Single positivity conditions for spinless fermions on a graph of five sites and five bonds

The c are fermion operators, and n = c†c. There are N particles. Enclose the lowest eigenvalue E₀ of
  (a) H = 3n₁n₂ + 3n₁n₃ + 3n₂n₃ + 3n₃n₄ + 4n₄n₅ − (c†₁c₂ + c†₁c₃ + c†₂c₃ − c†₃c₄ + c†₄c₅ + h.c.); N = 3
  (b) H = 3n₁n₂ + 3n₁n₃ + 3n₂n₃ + 4n₃n₄ + 4n₄n₅ − (c†₁c₂ + c†₁c₃ + c†₂c₃ + c†₃c₄ + c†₄c₅ + h.c.); N = 2

Bounds are rounded outwards (lower ones down, upper ones up). Percentages come from the rounded numbers as printed.

(a) H is unchanged by complex conjugation and the site permutation (1 2). Average the ground state over the group that these generate, and write ≃ between operators that then have equal means. Then H ≃ −2c†₁c₂ − 4c†₁c₃ + 2c†₃c₄ − 2c†₄c₅ + 3n₁n₂ + 6n₁n₃ + 3n₃n₄ + 4n₄n₅. The aim is to write this as a constant plus positive multiples of operators P with ⟨P⟩ ≥ 0. Below, |A|² is A†A. The standard conditions D, Q and G are A†A for A made of cc, c†c† and c†c, while T1 and T2 are A†A + AA† for ccc and c†cc.

With inequalities on single sites and bonds, the operators are
  P₁ = Σn − 3 ≃ −3 + 2n₁ + n₃ + n₄ + n₅ (mean 0)
  P₂ = (1 − n₁)(1 − n₂) = 1 − n₁ − n₂ + n₁n₂ ≃ 1 − 2n₁ + n₁n₂ (Q)
  P₃ = |n₁(1 − n₂) − c†₁c₂|² = n₁ + n₂ − 2n₁n₂ − (c†₁c₂ + h.c.) ≃ 2n₁ − 2c†₁c₂ − 2n₁n₂
  P₄ = n₁n₃ (D)
  P₅ = (1 − n₁)(1 − n₃) = 1 − n₁ − n₃ + n₁n₃ (Q)
  P₆ = |n₁(1 − n₃) − c†₁c₃|² = n₁ + n₃ − 2n₁n₃ − (c†₁c₃ + h.c.) ≃ n₁ + n₃ − 2c†₁c₃ − 2n₁n₃
  P₇ = n₃n₄ (D)
  P₈ = (1 − n₃)(1 − n₄) = 1 − n₃ − n₄ + n₃n₄ (Q)
  P₉ = |n₃(1 − n₄) + c†₃c₄|² = n₃ + n₄ − 2n₃n₄ + (c†₃c₄ + h.c.) ≃ n₃ + n₄ + 2c†₃c₄ − 2n₃n₄
  P₁₀ = (1 − n₄)(1 − n₅) = 1 − n₄ − n₅ + n₄n₅ (Q)
  P₁₁ = |2n₄(1 − n₅) − c†₄c₅|² = 4n₄ + n₅ − 5n₄n₅ − (2c†₄c₅ + h.c.) ≃ 4n₄ + n₅ − 4c†₄c₅ − 5n₄n₅
  P₁₂ = |3n₄(1 − n₅) − c†₄c₅|² = 9n₄ + n₅ − 10n₄n₅ − (3c†₄c₅ + h.c.) ≃ 9n₄ + n₅ − 6c†₄c₅ − 10n₄n₅
Then 13H ≃ 81P₁ + 65P₂ + 13P₃ + 46P₄ + 84P₅ + 26P₆ + 29P₇ + 36P₈ + 13P₉ + 87P₁₀ + 5P₁₁ + P₁₂ − 29, so E₀ ≥ −29/13 ≥ −2.2308.

Allowing triangles too, the new operators are
  P₁₃ = n₄n₅ (D)
  P₁₄ = |n₄(1 − n₅) − c†₄c₅|² = n₄ + n₅ − 2n₄n₅ − (c†₄c₅ + h.c.) ≃ n₄ + n₅ − 2c†₄c₅ − 2n₄n₅
  P₁₅ = |c†₁ + c†₂ + c†₃|² = 3 − n₁ − n₂ − n₃ − (c†₁c₂ + c†₁c₃ + c†₂c₃ + h.c.) ≃ 3 − 2n₁ − n₃ − 2c†₁c₂ − 4c†₁c₃
  P₁₆ = n₁n₂n₃ + (1 − n₁)(1 − n₂)(1 − n₃) = 1 − n₁ − n₂ − n₃ + n₁n₂ + n₁n₃ + n₂n₃ ≃ 1 − 2n₁ − n₃ + n₁n₂ + 2n₁n₃ (T1)
Then H ≃ 4P₁ + 4P₇ + P₈ + P₉ + 5P₁₀ + P₁₃ + P₁₄ + P₁₅ + 3P₁₆, so E₀ ≥ 0.

For an upper bound, take the state (unnormalized; a ket lists its sites' occupations, and its own creation operators stand in the order of those sites):
  |10110⟩ + 4|10101⟩ − 3|10011⟩ + |01110⟩ + 4|01101⟩ − 3|01011⟩ − |00111⟩ on sites 1, 2, 3, 4 and 5, with ⟨c†₁c₂⟩ = 26/53, ⟨c†₁c₃⟩ = ⟨c†₂c₃⟩ = ⟨n₃n₄⟩ = 3/53, ⟨c†₃c₄⟩ = −24/53, ⟨c†₄c₅⟩ = 8/53, ⟨n₁n₂⟩ = 0, ⟨n₁n₃⟩ = ⟨n₂n₃⟩ = 17/53, ⟨n₄n₅⟩ = 19/53
This gives −2·(26/53) − 4·(3/53) + 2·(−24/53) − 2·(8/53) = −128/53 from the hopping and 6·(17/53) + 3·(3/53) + 4·(19/53) = 187/53 from the interaction. So ⟨H⟩ = 59/53 ≤ 1.1133.

Hence 0 ≤ E₀ ≤ 1.1133, a gap of 46% of the energy that the trial state gains by hopping (2.415). Numerically (uncertified) E₀ ≈ 1.1020, so the lower bound has 99% of the slack.

(b) Average as before. Then H ≃ −2c†₁c₂ − 4c†₁c₃ − 2c†₃c₄ − 2c†₄c₅ + 3n₁n₂ + 6n₁n₃ + 4n₃n₄ + 4n₄n₅.

With inequalities on single sites and bonds, the operators are
  P₁ = 2 − Σn ≃ 2 − 2n₁ − n₃ − n₄ − n₅ (mean 0)
  P₂ = n₁n₂ (D)
  P₃ = |n₁(1 − n₂) − c†₁c₂|² = n₁ + n₂ − 2n₁n₂ − (c†₁c₂ + h.c.) ≃ 2n₁ − 2c†₁c₂ − 2n₁n₂
  P₄ = n₁n₃ (D)
  P₅ = (1 − n₁)(1 − n₃) = 1 − n₁ − n₃ + n₁n₃ (Q)
  P₆ = |n₁(1 − n₃) − c†₁c₃|² = n₁ + n₃ − 2n₁n₃ − (c†₁c₃ + h.c.) ≃ n₁ + n₃ − 2c†₁c₃ − 2n₁n₃
  P₇ = n₃n₄ (D)
  P₈ = (1 − n₃)(1 − n₄) = 1 − n₃ − n₄ + n₃n₄ (Q)
  P₉ = |n₃(1 − n₄) − c†₃c₄|² = n₃ + n₄ − 2n₃n₄ − (c†₃c₄ + h.c.) ≃ n₃ + n₄ − 2c†₃c₄ − 2n₃n₄
  P₁₀ = n₄n₅ (D)
  P₁₁ = |n₄(1 − n₅) − c†₄c₅|² = n₄ + n₅ − 2n₄n₅ − (c†₄c₅ + h.c.) ≃ n₄ + n₅ − 2c†₄c₅ − 2n₄n₅
  P₁₂ = |n₄(1 − n₅) − 2c†₄c₅|² = n₄ + 4n₅ − 5n₄n₅ − (2c†₄c₅ + h.c.) ≃ n₄ + 4n₅ − 4c†₄c₅ − 5n₄n₅
Then 5H ≃ 7P₁ + 25P₂ + 5P₃ + 44P₄ + 6P₅ + 10P₆ + 28P₇ + 2P₈ + 5P₉ + 31P₁₀ + 3P₁₁ + P₁₂ − 22, so E₀ ≥ −22/5 = −4.4.

Allowing triangles too, the new operators are
  P₁₃ = Σn − 2 ≃ −2 + 2n₁ + n₃ + n₄ + n₅ (mean 0)
  P₁₄ = (1 − n₄)(1 − n₅) = 1 − n₄ − n₅ + n₄n₅ (Q)
  P₁₅ = |c†₁ + c†₂ + c†₃|² = 3 − n₁ − n₂ − n₃ − (c†₁c₂ + c†₁c₃ + c†₂c₃ + h.c.) ≃ 3 − 2n₁ − n₃ − 2c†₁c₂ − 4c†₁c₃
Then H ≃ 3P₂ + 6P₄ + 5P₇ + P₈ + P₉ + 4P₁₀ + P₁₁ + P₁₃ + 2P₁₄ + P₁₅ − 4, so E₀ ≥ −4.

For an upper bound, take the state:
  |10100⟩ + 5|10010⟩ + 6|10001⟩ + |01100⟩ + 5|01010⟩ + 6|01001⟩ + 2|00110⟩ + 5|00101⟩ + |00011⟩ on sites 1, 2, 3, 4 and 5, with ⟨c†₁c₂⟩ = 31/77, ⟨c†₁c₃⟩ = ⟨c†₂c₃⟩ = 20/77, ⟨c†₃c₄⟩ = 15/154, ⟨c†₄c₅⟩ = 5/11, ⟨n₁n₂⟩ = 0, ⟨n₁n₃⟩ = ⟨n₂n₃⟩ = ⟨n₄n₅⟩ = 1/154, ⟨n₃n₄⟩ = 2/77
This gives −2·(31/77) − 4·(20/77) − 2·(15/154) − 2·(5/11) = −227/77 from the hopping and 10·(1/154) + 4·(2/77) = 13/77 from the interaction. So ⟨H⟩ = −214/77 ≤ −2.7792.

Hence −4 ≤ E₀ ≤ −2.7792, a gap of 41% of the energy that the trial state gains by hopping (2.948). Numerically E₀ ≈ −2.7884, so the lower bound has over 99% of the slack.